The 4sσ level of FO¹⁶⁺ at R = 0.4 bohr

An electron in ℝ³ has H = −½Δ − 9/r_A − 8/r_B in atomic units, with A and B fixed 0.4 apart. In ξ = (r_A+r_B)/0.4 and η = (r_B−r_A)/0.4, 4sσ has axial angular momentum m = 0, 3 nodes in ξ and no node in η. We enclose the 4sσ eigenvalue E.

Bounds are rounded outwards (lower ones down, upper ones up). Gaps and percentages come from the printed numbers, unless stated otherwise.

At R = 0 the level is the 4s state of charge 17, at −289/32. At large R, 4sσ becomes A's n = 4 parabolic state with n₁ = 3, n₂ = 0, at −81/32.

With E = −(25/2)p², 2r_Ar_B(H−E) splits into
X = −∂(ξ²−1)∂ + p²(ξ²−1) − 6.8ξ on ξ > 1 and Y = −∂(1−η²)∂ + p²(1−η²) − 0.4η on |η| < 1.
Let α be X's fourth eigenvalue, and β Y's lowest. Both grow with p, and they cancel at the p of 4sσ. So any p and λ with α ≥ λ ≥ −β prove E ≥ −(25/2)p², and the reverse inequalities prove the reverse.

For a lower bound take p = 0.83 and λ = 1, and put ν = 6.8/2p = 340/83 and x = 1.66(ξ−1). Expand in Laguerre functions, f = e^(−x/2) Σ cₖLₖ(x). X is the diagonal 3.32(k+1/2) − ν(ν−1) − 6.8, plus D†D with D = x d/dx + x/2 − 257/83. D†D is a sum of squares that link neighbouring k. Dropping the squares that reach k ≥ 6 can only lower X − 1. It leaves a diagonal tail ≥ 1.09 and this form, exact in the proof and rounded here:
−18.82c₀² − 15.50c₁² − 12.18c₂² − 8.864c₃² − 5.544c₄² − 2.224c₅² + (3.096c₀ + c₁)² + (2.096c₁ + 2c₂)² + (1.096c₂ + 3c₃)² + (0.09639c₃ + 4c₄)² + (−0.9036c₄ + 5c₅)².
Gaussian elimination, here and below on the exact form, gives the pivots −9.24 (c₀), −9.07 (c₁), −5.04 (c₂), 2.29 (c₃), 11.2 (c₄), 21.0 (c₅). Each negative one counts an eigenvalue under λ, and with 3 negative pivots, α ≥ 1.

On series Σ (2l+1)uₗPₗ(η) of Legendre polynomials, Y + 1 has the form Σ [(2l+1)(l²+l+0.6)uₗ² + 0.4(l+1)(uₗ−uₗ₊₁)² + 0.6889(l+1)(l+2)(uₗ−uₗ₊₂)²/(2l+3)]. Dropping the squares that reach l ≥ 2 leaves a tail ≥ 6.6 and this symmetric 2×2 band matrix:
l | diagonal | to l+1 | to l+2 | pivot
0 | 1 | −0.4 | – | 1.00
1 | 8.2 | – | – | 8.04
With no negative pivot, β ≥ −1 and E ≥ −(25/2)(0.83)² ≥ −8.7.

For an upper bound keep every square, but set the coefficients with k ≥ 6 or l ≥ 2 to zero, which can only raise α and β. At p = 0.745, λ = −0.35 and ν = 680/149, X + 0.35 gives
−21.22c₀² − 18.24c₁² − 15.26c₂² − 12.28c₃² − 9.304c₄² − 6.324c₅² + (3.564c₀ + c₁)² + (2.564c₁ + 2c₂)² + (1.564c₂ + 3c₃)² + (0.5638c₃ + 4c₄)² + (−0.4362c₄ + 5c₅)² + (−1.436c₅)²,
with pivots −8.52 (c₀), −9.18 (c₁), −5.96 (c₂), 0.729 (c₃), −0.0866 (c₄), 75.7 (c₅), so α < −0.35. Y − 0.35 gives Σ [(2l+1)(l²+l−0.75)uₗ² + 0.4(l+1)(uₗ−uₗ₊₁)² + 0.555025(l+1)(l+2)(uₗ−uₗ₊₂)²/(2l+3)], which is about −0.38 at (u₀, u₁) = (10, 1). So β < 0.35 and E < −6.9.

Keeping N Laguerre and L Legendre terms, and tuning p, gives these bounds on E. The spreads are the distances between the two bounds on α, and on β, at the true p.
N | L | α spread | β spread | lower | upper | gap/(−E) | time
0 | 0 | – | – | −13.6 | none | – | 5 ms
5 | 2 | 5 | 0.4 | −9.09 | −6.94 | 31% | 8 ms
6 | 2 | 3 | 0.4 | −7.96 | −6.95 | 15% | 7 ms
8 | 4 | 6×10⁻⁵ | 0.0002 | −6.95447 | −6.95432 | 0.0022% | 8 ms
10 | 6 | 5×10⁻⁶ | 1×10⁻⁸ | −6.9543591 | −6.9543567 | 3.5×10⁻⁵% | 8 ms
13 | 6 | 2×10⁻⁷ | 1×10⁻⁸ | −6.954358692 | −6.954358601 | 1.3×10⁻⁶% | 7 ms
The first row, with no squares, solves 14p + 3.4/p − 11.56/p² = 7.2. With long cuts but one whole group of squares omitted, the bound is −12.8 without D†D (84% too low), −7.14 without p²(1−η²) (2.7% too low) and −7.14 without 0.4(1−η) (2.7% too low).

Uncertified, the eigenfunctions of X and Y for 4sσ have ⟨ξ⟩ = 3.742, ⟨ξ²⟩ = 25.79, ⟨η⟩ = 0.147 and ⟨η²⟩ = 0.357. So ⟨1/r_A⟩ = 5(3.742 + 0.147)/(25.79 − 0.357) = 0.765, ⟨1/r_B⟩ = 5(3.742 − 0.147)/(25.79 − 0.357) = 0.707. Their unrounded values give ⟨−½Δ⟩ = 5.58 and, by the virial theorem, dE/dR = 3.4.

Changing the number of η nodes from 0, cuts that reach a gap of 0.01% before rounding give:
level | ξ, η nodes | p | N | L | E
4sσ | 3, 0 | 0.75 | 8 | 4 | [−6.9545, −6.9543]
5pσ | 3, 1 | 0.70 | 8 | 4 | [−6.0541, −6.0537]
6dσ | 3, 2 | 0.59 | 12 | 5 | [−4.3890, −4.3889]
7fσ | 3, 3 | 0.49 | 18 | 6 | [−3.0193, −3.0192]
8gσ | 3, 4 | 0.43 | 25 | 7 | [−2.2773, −2.2772]